Sturmian bounds for H₇⁶⁺ as a piece of the body-centred cubic lattice

Nuclei 1–7, each of charge 1, are fixed at (0,2,1), (1,1,0), (1,3,0), (2,0,1), (2,2,1), (3,1,2) and (3,3,2), in units of 2.5/√3. An electron in ℝ³, at distances r₁, …, r₇ from them, has H = −½Δ − 1/r₁ − … − 1/r₇ in atomic units. We enclose its ground energy E.

Bounds are rounded outwards (lower ones down, upper ones up), and the ratios Mv/v up for E's lower bound and down for its upper one. Gaps and percentages of −E come from the printed bounds.

The point group is C₁, and no two sites are equivalent. The table gives the distances Rᵢⱼ, the potential of the other charges Zⱼ, and ⟨H⟩ (rounded up) in each nucleus's own 1s orbital. Distances, overlaps and matrices are shown rounded, but used unrounded.
site | to 1 | to 2 | to 3 | to 4 | to 5 | to 6 | to 7 | Σ Zⱼ/Rᵢⱼ | 1s energy
1 | 0 | 2.5 | 2.5 | 4.08 | 2.89 | 4.79 | 4.79 | 1.81 | −2.28
2 | 2.5 | 0 | 2.89 | 2.5 | 2.5 | 4.08 | 5 | 1.99 | −2.45
3 | 2.5 | 2.89 | 0 | 4.79 | 2.5 | 5 | 4.08 | 1.80 | −2.27
4 | 4.08 | 2.5 | 4.79 | 0 | 2.89 | 2.5 | 4.79 | 1.81 | −2.28
5 | 2.89 | 2.5 | 2.5 | 2.89 | 0 | 2.5 | 2.5 | 2.29 | −2.74
6 | 4.79 | 4.08 | 5 | 2.5 | 2.5 | 0 | 2.89 | 1.80 | −2.27
7 | 4.79 | 5 | 4.08 | 4.79 | 2.5 | 2.89 | 0 | 1.61 | −2.09
Site 5 gives E ≤ −2.74, and merging all 7 units of charge gives E ≥ −24.5.

In the inner product of −½Δ + k²/2, k/rᵢ = Σₙ Pᵢₙ/n, where Pᵢₙ projects on the n² Sturmians of shell n about site i (hydrogen orbitals, all with exponent k). So H ≥ −k²/2 exactly when K = Σ ZᵢPᵢₙ/n is at most k (Birman–Schwinger). Past shell N, replacing 1/n by 1/(N+1) raises K and gives a lower bound on E, while replacing it by 0 gives an upper bound. As Σₙ Pᵢₙ = 1, either leaves a finite matrix.

For N = 1, K ≤ 3.5 + ½Σ ZᵢPᵢ₁, and that sum's nonzero eigenvalues are those of Mᵢⱼ = S(Rᵢⱼ)Zⱼ, with the overlap S(R) = (1+kR)e^(−kR). For a positive v, the top one lies between the least and greatest (Mv)ᵢ/vᵢ (Collatz–Wielandt). At k = 4.1, S(2.5) = 0.00040 and the rest are under 0.0005. With v = 1 the greatest ratio is 1.002. So K ≤ 3.5 + 1.002/2 ≤ 4.1, and E ≥ −8.405.
For the upper bound, K ≥ Σ ZᵢPᵢ₁. At k = 1.42, S(2.5) = 0.131, S(2.89) = 0.085, S(4.08) = 0.021, S(4.79) = 0.0087 and S(5) = 0.0067. Here are M and a v:
M | 1 | 2 | 3 | 4 | 5 | 6 | 7 | v | Mv/v
1 | 1 | 0.131 | 0.131 | 0.021 | 0.085 | 0.009 | 0.009 | 4 | 1.456
2 | 0.131 | 1 | 0.085 | 0.131 | 0.131 | 0.021 | 0.007 | 5 | 1.454
3 | 0.131 | 0.085 | 1 | 0.009 | 0.131 | 0.007 | 0.021 | 4 | 1.463
4 | 0.021 | 0.131 | 0.009 | 1 | 0.085 | 0.131 | 0.009 | 4 | 1.456
5 | 0.085 | 0.131 | 0.131 | 0.085 | 1 | 0.131 | 0.131 | 6 | 1.461
6 | 0.009 | 0.021 | 0.007 | 0.131 | 0.131 | 1 | 0.085 | 4 | 1.431
7 | 0.009 | 0.007 | 0.021 | 0.009 | 0.131 | 0.085 | 1 | 3 | 1.436
So K reaches 1.431 ≥ 1.42, and E ≤ −1.0082.

More shells, with k tuned, give these bounds in interval arithmetic.
N | functions | tail 7/(N+1) | lower | upper | gap/(−E) | time
1 | 7 | 7/2 | −8.01 | −1.03 | 245% | 60 ms
2 | 35 | 7/3 | −4.54 | −1.53 | 106% | 60 ms
3 | 98 | 7/4 | −3.33 | −2.05 | 45% | 60 ms
4 | 210 | 7/5 | −2.99 | −2.45 | 19% | 0.1 s
6 | 637 | 1 | −2.883 | −2.813 | 2.5% | 0.5 s
8 | 1428 | 7/9 | −2.869 | −2.844 | 0.88% | 3.4 s
9 | 1995 | 7/10 | −2.866 | −2.848 | 0.63% | 6.2 s
From N = 6 to 9 the gap falls like N^−3.3. The upper bound passes site 5's −2.74 by N = 6. An uncertified Ritz calculation in 337 Gaussians gives −2.859.

A cut only misprices the weight beyond it. Here, uncertified, are the N = 9 trial state's weights ⟨Pᵢₙ⟩ in percent, the Gaussians' ⟨1/rᵢ⟩ = −∂E/∂Zᵢ, and the same derivative of the N = 2 lower bound.
site | n=1 | 2 | 3 | 4 | 5 | 6 | 7 | n>7 | ⟨1/rᵢ⟩ | at N=2
1 | 3.2 | 9.6 | 22.5 | 31.2 | 21.7 | 7.3 | 1.9 | 2.6 | 0.415 | 1.21
2 | 9.3 | 18.6 | 28.7 | 26.4 | 11.7 | 2.8 | 1.0 | 1.5 | 0.539 | 1.39
3 | 3.4 | 10.3 | 24.2 | 31.9 | 20.1 | 6.1 | 1.7 | 2.3 | 0.425 | 1.23
4 | 2.7 | 8.3 | 20.5 | 31.1 | 24.4 | 8.6 | 1.7 | 2.7 | 0.400 | 1.19
5 | 37.5 | 33.6 | 18.8 | 7.6 | 1.5 | 0.2 | 0.3 | 0.5 | 0.896 | 1.58
6 | 2.4 | 7.5 | 19.0 | 29.3 | 24.4 | 11.0 | 3.5 | 2.9 | 0.385 | 1.17
7 | 0.8 | 3.7 | 13.3 | 27.1 | 28.9 | 16.2 | 5.7 | 4.3 | 0.332 | 1.07
So ⟨−½Δ⟩ ≈ −2.859 + 0.415 + 0.539 + 0.425 + 0.400 + 0.896 + 0.385 + 0.332 ≈ 0.53. Cutting only some sites from 6 shells to 2 drops the lower bound from −2.883 to −3.074 for {7} (6.7% of −E), −3.049 for {6} (5.8%), −3.035 for {4} (5.3%), −3.029 for {1} (5.1%), −3.021 for {3} (4.8%), −2.983 for {2} (3.5%) and −2.915 for {5} (1.1%).

Taking one nucleus away, with the others fixed, releases its repulsion less the rise in E:
removed | N | new E | repulsion lost | net energy released
1 | 11 | [−2.4993, −2.4908] | [1.809, 1.810] | [1.433, 1.462]
2 | 7 | [−2.440, −2.406] | [1.991, 1.992] | [1.531, 1.584]
3 | 7 | [−2.503, −2.470] | [1.800, 1.801] | [1.404, 1.456]
4 | 9 | [−2.510, −2.494] | [1.809, 1.810] | [1.437, 1.472]
5 | 7 | [−2.261, −2.212] | [2.292, 2.293] | [1.638, 1.706]
6 | 7 | [−2.536, −2.503] | [1.800, 1.801] | [1.437, 1.489]
7 | 7 | [−2.568, −2.538] | [1.609, 1.610] | [1.281, 1.330]
Losing nucleus 5 provably releases most among these.